Eight s and d bosons between the O(6) and SU(3) limits: the lowest L = 2 level

In the interacting boson model of a nucleus, eight bosons occupy one s and five d states. With n_d the number of d bosons, d̃_m = (−1)^m d_(−m) and T_k = [d† × d̃] coupled to rank k,
H = −Q·Q, Q = d†s + s†d̃ − 0.8 (√7/2) T₂,
in units of the quadrupole strength. Bound E, the lowest energy with angular momentum L = 2.

After allowing for any numerical error, bounds are rounded outwards (lower ones down, upper ones up), and gaps come from the printed numbers. In the pair matrices, diagonal elements are rounded down, and the others away from zero.

Q = 0.2 Q′ + 0.8 Q″ mixes generators of O(6) and SU(3), so Q·Q = 0.2 Q′·Q′ + 0.8 Q″·Q″ − 0.28 T₂·T₂. In the labels σ of O(6) and τ of O(5), Q′·Q′ = σ(σ + 4) − τ(τ + 3), while Q″·Q″ = C/2 − 3L(L + 1)/8 with the SU(3) Casimir C = λ² + μ² + λμ + 3λ + 3μ, and T₂·T₂ = [4n_d(n_d + 5) − 4τ(τ + 3) + L(L + 1)]/14. So at L = 2, H = f − 0.2 σ(σ + 4) − 0.4 C, with f = 0.4 n_d + 0.08 n_d² + 0.12 τ(τ + 3) + 1.92, and E is at least the sum of the parts' minima. This L allows τ = 1, 2, 4, 5, 7, … with n_d = τ, τ + 2, …, and f is least at n_d = 1, τ = 1. With σ ≤ 8 and C ≤ 16·19 (at λ = 16, μ = 0), E ≥ 2.88 − 19.2 − 121.6 ≥ −137.92. The first two parts both conserve τ, and together are tridiagonal in n_d, since σ(σ + 4) = 8·12 − P†P with P = d̃·d̃ − s². At τ = 1 the diagonal is (−7.92, −8.08, −4.4, 3.12) and the off-diagonal −0.2·(√588, √720, √396), with no eigenvalue below −14.66. Next, τ = 2 has none below −13.63, τ = 4 none below −10.41 and τ = 5 none below −8.14, nor do the remaining τ. So E ≥ −14.66 − 121.6 ≥ −136.26.

H is also a sum over 28 pairs, once one-body terms are shared among 7 partners. On the pair states (s², d²) of spin 0, (sd, d²) of spin 2 and d² of spin 4, the pair Hamiltonian, rounded so that its lowest eigenvalues can only fall, is [−1.4286, −4.4722; −4.4722, −2.8458], [−3.0172, 2.9934; 2.9934, −0.1258] and −1.2458, with lowest eigenvalues ≥ −6.6652, −4.8958 and −1.2458. So E ≥ 28·(−6.6652) ≥ −186.63. Fixing ⟨L·L⟩ = 6 gives −133.76. That optimum is no state, since its unrounded moments give ⟨|d†s − s†d̃|²⟩ ≈ −63 and ⟨T₃·T₃⟩ ≈ −12.

Squares of one-body operators can't be negative, so they can be subtracted from H first, as can any multiple of L·L − 6, which vanishes in this sector. The best choice, rounded, is O₁†·O₁ + 0.3665 (L·L − 6), with O₁ = −0.112 d†s + 0.16 s†d̃ + 0.021 (√7/2) T₂. The pair matrices become [−1.368, −4.392; −4.392, 0.9934], [−3.3037, 2.9915; 2.9915, 1.5163] and −4.7355, with lowest eigenvalues ≥ −4.7353, −4.7353 and −4.7355. So E ≥ 28·(−4.7355) ≥ −132.60. Unrounded, the bound is −132.59. Reoptimized, it falls to −132.73 without the squares of rank 2, while any other one kind can be left out to these digits.

The lowest L = 2 states of the three symmetry limits, and diagonalization (95 states), give upper bounds. The relaxations' moments are uncertified.
source | bound on E | ⟨n_d⟩ | ⟨n_d²⟩ | ⟨Q·Q⟩
U(5) vibrator | ≤ −51.11 | 1.00 | 1.00 | 51.12
O(6) γ-soft rotor | ≤ −100.77 | 3.33 | 13.25 | 100.77
SU(3) rotor | ≤ −131.73 | 5.04 | 27.40 | 131.73
diagonalization | ≤ −132.32 | 4.71 | 24.18 | 132.33
with squares (30 ms) | ≥ −132.59 | 4.66 | 26.04 | 132.58
pairs and L·L (20 ms) | ≥ −133.76 | 4.46 | 35.68 | 133.76
So −132.59 ≤ E ≤ −132.32, with the lower bound from the unrounded squares, which aren't printed. Relative to the quadrupole energy 132.33, the gaps are 4.2% for the separate Casimirs, 3.0% for the tridiagonal bound, 1.1% for pairs with ⟨L·L⟩ fixed and 0.20% with squares.

Two lower bounds and the upper bound, for even L up to 8:
L | tridiagonal | with squares | E ≤
0 | −138.84 | −134.79 | −134.55
2 | −136.26 | −132.59 | −132.32
4 | −130.75 | −127.46 | −127.13
6 | −122.31 | −119.40 | −118.98
8 | −110.89 | −108.40 | −107.91
E(2) − E(0) lies between 1.96 and 2.47, and the ratio [E(4) − E(0)]/[E(2) − E(0)] between 2.96 and 3.79, which excludes a harmonic vibrator's 2.